Weighted clusters for the spin-1/2 Heisenberg model on a four-coordinated hexagonal net, J = (1, 0.3)

Spins 1/2 sit on an infinite four-coordinated hexagonal net. Its 3D cell has three sites (A1 to A3), and A3(0,0,−1) is A3 shifted by (0,0,−1) cells. Each cell's six bonds form two symmetry classes:
class 1, J₁ = 1: A1–A2, A1–A3(0,0,−1), A2–A3 (making chains)
class 2, J₂ = 0.3: A1–A1(1,1,0), A2–A2(1,0,0), A3–A3(0,1,0) (making chains)
H = Σ J Sᵢ·Sⱼ counts each bond once, with ħ = 1. Bound the ground-state energy per site, e.

Bounds are rounded outwards (lower ones down, upper ones up). Unless stated otherwise, gaps and percentages come from the printed numbers.

Let c₁, c₂ be the means of ⟨S·S⟩ over each class. Then e = c₁ + 0.3 c₂. Adding angular momenta shows 2c₁ ≥ −1 on a two-arm star (A1, A2, A3(0,0,−1)) and 2c₁ + c₂ ≥ −5/4 on a three-arm star (A1, A2, A3(0,0,−1), A1(1,1,0)). Multiplying by 0.2 and 0.3 and summing gives e ≥ −0.5750.

Any state bounds e from above. These repeat a unit along the given cell vectors, perhaps with commuting or disjoint gates on top, so that interval arithmetic can evaluate them on the infinite lattice.
optimized unit | repeated by | e ≤
twelve unentangled spins | (2,0,0) (1,0,−1) (0,2,0) | −0.2846
twelve spins with 24 commuting gates exp(−iθSᶻSᶻ), one a bond, in local axes | (2,0,0) (1,0,−1) (0,2,0) | −0.4240
one 12-site cluster | (2,2,0) (1,−1,0) (0,1,1) | −0.4331
one 12-site cluster joined by one 4-site gate | (2,2,0) (1,−1,0) (0,1,1) | −0.4453

For Anderson's cluster bound, spread one cell's total couplings, 3 for c₁ and 0.9 for c₂, over the matching terms in a cluster, to make an operator W. Averaged over its symmetry copies, ⟨W⟩ = 3e in the ground state, so e ≥ λ/3 for its lowest eigenvalue λ. The weights can be tuned, and other terms added with weights that cancel over equivalent places, since neither changes that average. These are six of 45 clusters tried with tuned weights, each the best trade-off of bound and simplicity in its size range, except IV, picked as a weaker contrast:
I, A1 with its four neighbours: A1, A2, A3(0,0,−1), A1(1,1,0), A1(−1,−1,0)
II, A1 with its four neighbours and two further sites: A1, A2, A3(0,0,−1), A1(1,1,0), A1(−1,−1,0), A3, A2(0,0,−1)
III, A1 with its four neighbours and six further sites: A1, A2, A3(0,0,−1), A1(1,1,0), A1(−1,−1,0), A3, A2(0,0,−1), A2(1,1,0), A2(−1,−1,0), A3(1,1,−1), A3(−1,−1,−1)
IV, a class-2 bond with four of its six neighbours and six further sites: A1, A1(1,1,0), A2, A3(0,0,−1), A2(1,1,0), A3(1,1,−1), A2(1,0,0), A2(0,1,0), A3(1,0,−1), A3(0,1,−1), A1(1,0,0), A1(0,1,0)
V, A1 with its four neighbours and eight further sites: A1, A2, A3(0,0,−1), A1(1,1,0), A1(−1,−1,0), A3, A2(0,0,−1), A1(0,0,1), A1(0,0,−1), A2(1,0,0), A2(−1,0,0), A3(0,1,−1), A3(0,−1,−1)
VI, A1 with its four neighbours and ten further sites: A1, A2, A3(0,0,−1), A1(1,1,0), A1(−1,−1,0), A3, A2(0,0,−1), A2(1,1,0), A2(−1,−1,0), A3(1,1,−1), A3(−1,−1,−1), A2(1,0,0), A2(−1,0,0), A3(0,1,−1), A3(0,−1,−1)

The table has certified lower bounds on e, with the number of free weights in brackets. The gap is from a row's best bound to the best trial state's energy, relative to that energy's magnitude, 0.4453.
cluster | sites | bonds by class | equal weights | tuned weights | added pair terms | added four-site terms | gap | seconds
I | 5 | 2+2 | −0.5419 | none free | none free | none free | 22% | <0.1
II | 7 | 4+2 | −0.5897 | −0.5269 (1) | −0.5265 (2) | none free | 18% | <0.1
III | 11 | 8+2 | −0.5452 | −0.5127 (2) | −0.5067 (5) | −0.5061 (13) | 14% | 0.3
IV | 12 | 8+5 | −0.5675 | −0.5373 (2) | −0.5215 (9) | −0.5186 (45) | 16% | 2
V | 13 | 6+6 | −0.5440 | −0.5062 (3) | −0.5013 (13) | not run | 13% | 0.8
VI | 15 | 8+6 | −0.5337 | −0.5058 (3) | −0.4849 (14) | not run | 8.9% | 12
On VI, tuned weights close 32% of the gap from −0.5337 and added pair terms 24%. The 11 sites of III beat the 12 of IV by 0.0125.

Number the sites of V from 1 to 13. Each row's terms share its weight evenly.
for | terms | equal weight | mean in a ground state of that W | tuned weight
c₁ | 1–2, 1–3 | 1 | −0.399 | 1.8
c₁ | 2–6, 3–7 | 1 | −0.298 | 1
c₁ | 6–8, 7–9 | 1 | −0.647 | 0.2
c₂ | 1–4, 1–5 | 0.3 | −0.292 | 0.3
c₂ | 2–10, 2–11, 3–12, 3–13 | 0.6 | −0.332 | 0.6
Equal weights let c₁ be −0.647 on 6–8 but −0.298 on the equivalent 2–6. Tuning gives these two terms the weights 0.10 and 0.50, and both means become −0.436 in a mixture of the tuned W's lowest states. For total Sᶻ = 1/2, 3/2, 5/2, 7/2, 9/2, W's lowest levels are −1.5188, −1.5020, −1.4720, −1.4239, −1.3223, and no other sector goes below the least of them. With these rounded weights, interval Cholesky factorization proves W ≥ −1.5189, so e ≥ −0.5063. The table's −0.5062 comes from a separate certificate, with the weights tuned to seven decimals.

That optimum still tells apart operators that the lattice makes equivalent. Added terms equalize the sets (a) and (b) in turn, each the best of up to four tried, using three of the ten further free weights.
set | added terms | mean just before its turn | weight
(a) | S·S on 2–12, 2–13, 3–10, 3–11 | −0.175 | 0.25
(a) | S·S on 4–6, 4–7, 5–6, 5–7 | −0.236 | −0.13
(a) | S·S on 8–10, 8–11, 9–12, 9–13 | −0.329 | −0.12
(b) | S·S on 2–9, 3–8 | 0.183 | 0.15
(b) | S·S on 6–7 | 0.179 | −0.15
The five earlier weights are now 1.67, 1.11, 0.22, 0.23, 0.67. With this rounding, W ≥ −1.5043, so e ≥ −0.5015, a gain of 0.0048. With unrounded weights, the two steps bring 97% and 3% of the gain. The table's −0.5013 comes from a separate certificate, with all 13 free weights tuned to seven decimals.

The best lower bound is the table's entry for VI with added pair terms, whose certificate isn't printed. So −0.4849 ≤ e ≤ −0.4453, which is 0.1607 to 0.2003 below the unentangled state's −0.2846. Diagonalizing 15 sites with periods (3,2,0) (1,−1,0) (0,1,1) gives an uncertified −0.4643.
uncertified mean | optimum of cluster VI | best trial state | difference × coefficient in e
c₁ | −0.4516 | −0.4359 | 0.0157
c₂ | −0.1109 | −0.0317 | 0.0238
The last column adds up to 0.0395, which differs from cluster VI's gap of 0.0396 owing to rounding.

Retuning cluster V, without added terms, at other values of J₂ gives these bounds, beside its uncertified means:
J₂ | e ≥ | c₁ | c₂
−0.3 | −0.4950 | −0.44 | 0.17
−0.1 | −0.4655 | −0.45 | 0.12
0.1 | −0.4673 | −0.45 | −0.15
0.5 | −0.5588 | −0.41 | −0.29
0.7 | −0.6207 | −0.39 | −0.33
1.1 | −0.7641 | −0.34 | −0.39
Used as a trial state at another J₂, the original ground state has energy e + (c₂)(J₂ − 0.3), which can't be below that row's bound. Since e ≤ −0.4453, J₂ = 1.1 gives c₂ ≥ (−0.7641 + 0.4453)/0.8 ≥ −0.399 and J₂ = −0.1 gives c₂ ≤ (−0.4655 + 0.4453)/(−0.4) ≤ 0.051.